Order of two Bloch levels at X in an orthorhombic lattice with space group Pnma

A particle in the infinite continuum has H = −∇² + V, with

V = −C₁ − C₂ + 1.5 C₃
C₁ = sin y sin z
C₂ = cos x cos z
C₃ = sin x sin y cos z

The coordinates are the phases bᵢ·r of the cell's reciprocal basis, so ∇² = ∂x² + 0.75∂y² + 1.25∂z², with energies in units of ħ²b₁²/2m. Reciprocal vectors G = (h, j, l) have integer entries, and |G|² = h² + 0.75j² + 1.25l².

At Bloch vector k = (1/2, 0, 0), sector A is odd under (x, y, z) → (−x + π, y + π, z + π) and (x, −y + π, z). Sector B is even under (x, −y + π, z), and odd under (−x + π, y + π, z + π). Bound their lowest levels, E_A and E_B, and Δ = E_B − E_A.

Bounds are rounded outwards (lower ones down, upper ones up), and each term in a sum's upper bound is rounded up. Percentages and bounds on Δ come from the printed numbers.

Term by term V ≥ −(1×1 + 1×1 + 1.5×1) = −3.5, and subdividing the cell proves V ≥ v = −2.07.

Sector A has symmetrized waves of kinetic energy 1, 2.25, 2.25, …, of which nine are needed.

function | kinetic energy t | mean square
f₁ = cos(x/2) cos y + sin(x/2) cos y | 1 | 1/2
f₂ = cos(x/2 + z) cos y − sin(x/2 − z) cos y | 2.25 | 1/2
f₃ = sin(x/2 + z) cos y − cos(x/2 − z) cos y | 2.25 | 1/2
f₄ = cos(3x/2 + z) cos y + sin(3x/2 − z) cos y | 4.25 | 1/2
f₅ = sin(3x/2 + z) cos y + cos(3x/2 − z) cos y | 4.25 | 1/2
f₆ = sin(x/2 + z) sin 2y + cos(x/2 − z) sin 2y | 4.5 | 1/2
f₇ = cos(x/2 + z) sin 2y + sin(x/2 − z) sin 2y | 4.5 | 1/2
f₈ = sin(3x/2 + z) sin 2y − cos(3x/2 − z) sin 2y | 6.5 | 1/2
f₉ = cos(3x/2 + z) sin 2y − sin(3x/2 − z) sin 2y | 6.5 | 1/2

C₁f₁ = (1/4) f₆ − (1/4) f₇
C₂f₁ = (1/4) f₂ − (1/4) f₃ + (1/4) f₄ + (1/4) f₅
C₃f₁ = (1/8) f₆ + (1/8) f₇ + (1/8) f₈ − (1/8) f₉
Vf₁ = −0.25 f₂ + 0.25 f₃ − 0.25 f₄ − 0.25 f₅ − 0.0625 f₆ + 0.4375 f₇ + 0.1875 f₈ − 0.1875 f₉

So f₁ has energy θ = 1, and squared couplings (after normalization) w₂ = 0.25² = 0.0625, w₃ = 0.25² = 0.0625, w₄ = 0.25² = 0.0625, w₅ = 0.25² = 0.0625, w₆ = 0.0625² = 1/256, w₇ = 0.4375² = 49/256, w₈ = 0.1875² = 9/256 and w₉ = 0.1875² = 9/256. Orthogonal to f₁, H ≥ t + v ≥ 2.25 − 2.07 = 0.18. By the Schur complement, any E below 0.18 with Σ w/(t + v − E) ≤ θ − E is a lower bound. At E = 0.02 the sum is 0.125/0.16 + 0.125/2.16 + 0.1953125/2.41 + 0.0703125/4.41 ≤ 0.782 + 0.058 + 0.082 + 0.016 = 0.938, and θ − E = 0.98, so E_A ≥ 0.02. Temple's inequality gives nothing from f₁, since 0.18, the bound on the sector's second level, doesn't exceed θ. V averages 0 in f₇, so f₁ + u f₇ has energy (1 + 0.875 u + 4.5 u²)/(1 + u²), and u = −0.12 gives E_A ≤ 0.95.

Sector B starts at t = 0.25, 1, 1.5, …, of which nine are needed.

function | t | mean square
g₁ = cos(x/2) − sin(x/2) | 0.25 | 1
g₂ = cos(x/2 + z) + sin(x/2 − z) | 1.5 | 1
g₃ = sin(x/2 + z) + cos(x/2 − z) | 1.5 | 1
g₄ = sin(x/2 + z) sin y − cos(x/2 − z) sin y | 2.25 | 1/2
g₅ = cos(x/2 + z) sin y − sin(x/2 − z) sin y | 2.25 | 1/2
g₆ = cos(3x/2 + z) − sin(3x/2 − z) | 3.5 | 1
g₇ = sin(3x/2 + z) − cos(3x/2 − z) | 3.5 | 1
g₈ = sin(3x/2 + z) sin y + cos(3x/2 − z) sin y | 4.25 | 1/2
g₉ = cos(3x/2 + z) sin y + sin(3x/2 − z) sin y | 4.25 | 1/2

C₁g₁ = (1/2) g₄ + (1/2) g₅
C₂g₁ = (1/4) g₂ + (1/4) g₃ + (1/4) g₆ − (1/4) g₇
C₃g₁ = (1/4) g₄ − (1/4) g₅ + (1/4) g₈ + (1/4) g₉
Vg₁ = −0.25 g₂ − 0.25 g₃ − 0.125 g₄ − 0.875 g₅ − 0.25 g₆ + 0.25 g₇ + 0.375 g₈ + 0.375 g₉

Here θ = 0.25, and w₂ = 0.25² = 0.0625, w₃ = 0.25² = 0.0625, w₄ = 0.125²/2 = 0.0078125, w₅ = 0.875²/2 = 0.3828125, w₆ = 0.25² = 0.0625, w₇ = 0.25² = 0.0625, w₈ = 0.375²/2 = 0.0703125 and w₉ = 0.375²/2 = 0.0703125. E must stay below 1 − 2.07 = −1.07. At E = −1.08 the sum is 0.125/0.51 + 0.390625/1.26 + 0.125/2.51 + 0.140625/3.26 ≤ 0.246 + 0.311 + 0.050 + 0.044 = 0.651, and θ − E = 1.33, so E_B ≥ −1.08. Temple fails, as −1.07 ≤ θ. V averages 0 in g₅, so g₁ + u g₅ has energy (0.25 − 0.875 u + 1.125 u²)/(1 + 0.5 u²), and u = 0.4 gives E_B ≤ 0.08.

So far −2.03 ≤ Δ ≤ 0.06, which leaves the order open. Now let P project on a sector's n functions of least kinetic energy, listed above or not. Ritz's upper bound ignores the rest. Schur's lower bound keeps the couplings to them, but lowers V to −2.07 among them. Aronszajn's lowers W = V + 2.07 ≥ 0 to WP(PWP)⁻¹PW, and also bounds the second level, which Temple's inequality needs.

sector | n | Ritz (upper) | Schur | Aronszajn | Temple | (upper − best lower)/splitting | time
A | 1 | 1.00 | 0.02 | 0.09 | no bound | 102% | 5 ms
A | 3 | 0.91 | 0.65 | 0.68 | −17.33 | 26% | 5 ms
A | 7 | 0.87 | 0.73 | 0.74 | 0.60 | 15% | 5 ms
A | 16 | 0.8049 | 0.8010 | 0.8011 | 0.7844 | 0.43% | 6 ms
A | 36 | 0.80217 | 0.80193 | 0.80194 | 0.80003 | 0.026% | 7 ms
A | 80 | 0.8019735 | 0.8019706 | 0.8019707 | 0.8019311 | 0.00031% | 18 ms
B | 1 | 0.25 | −1.08 | −1.08 | no bound | 149% | 4 ms
B | 4 | 0.15 | −0.52 | −0.40 | no bound | 62% | 5 ms
B | 9 | −0.01 | −0.16 | −0.15 | −0.97 | 16% | 5 ms
B | 20 | −0.0857 | −0.0932 | −0.0927 | −0.1815 | 0.78% | 8 ms
B | 45 | −0.09103 | −0.09139 | −0.09138 | −0.09863 | 0.039% | 10 ms
B | 100 | −0.0913264 | −0.0913290 | −0.0913290 | −0.0914299 | 0.00029% | 33 ms

Hence −0.8933025 ≤ Δ ≤ −0.8932971, and B is lower. Among all the levels at this k (uncertified), E_A is shared by bands 5 and 6 and E_B is shared by bands 1 and 2.

First-order perturbation theory gives Δ = −0.75. Second order gives 1 − 0.125/1.25 − 0.125/3.25 − 0.1953125/3.5 − 0.0703125/5.5 ≈ 0.7930 for A, which is provably too low, by about 1.0% of |Δ|. For B it gives 0.25 − 0.125/1.25 − 0.390625/2 − 0.125/3.25 − 0.140625/4 ≈ −0.1189, which is provably too low, by about 3.1% of |Δ|.

Against E_B ≈ −0.0913, at n = 9 the Ritz value, −0.0183, is 0.0730 too high and the Schur bound, −0.1562, is 0.0649 too low. The omitted part of the state has mean kinetic energy 4.2 and mean potential −0.3 (uncertified), where the bound assumes −2.07. Giving every omitted function the least of their kinetic energies, 3.5, makes the Schur bound −0.2062, which multiplies its error by 1.8. Using the floor −3.5 instead makes the Schur bound −0.4396, which multiplies its error by 5.4.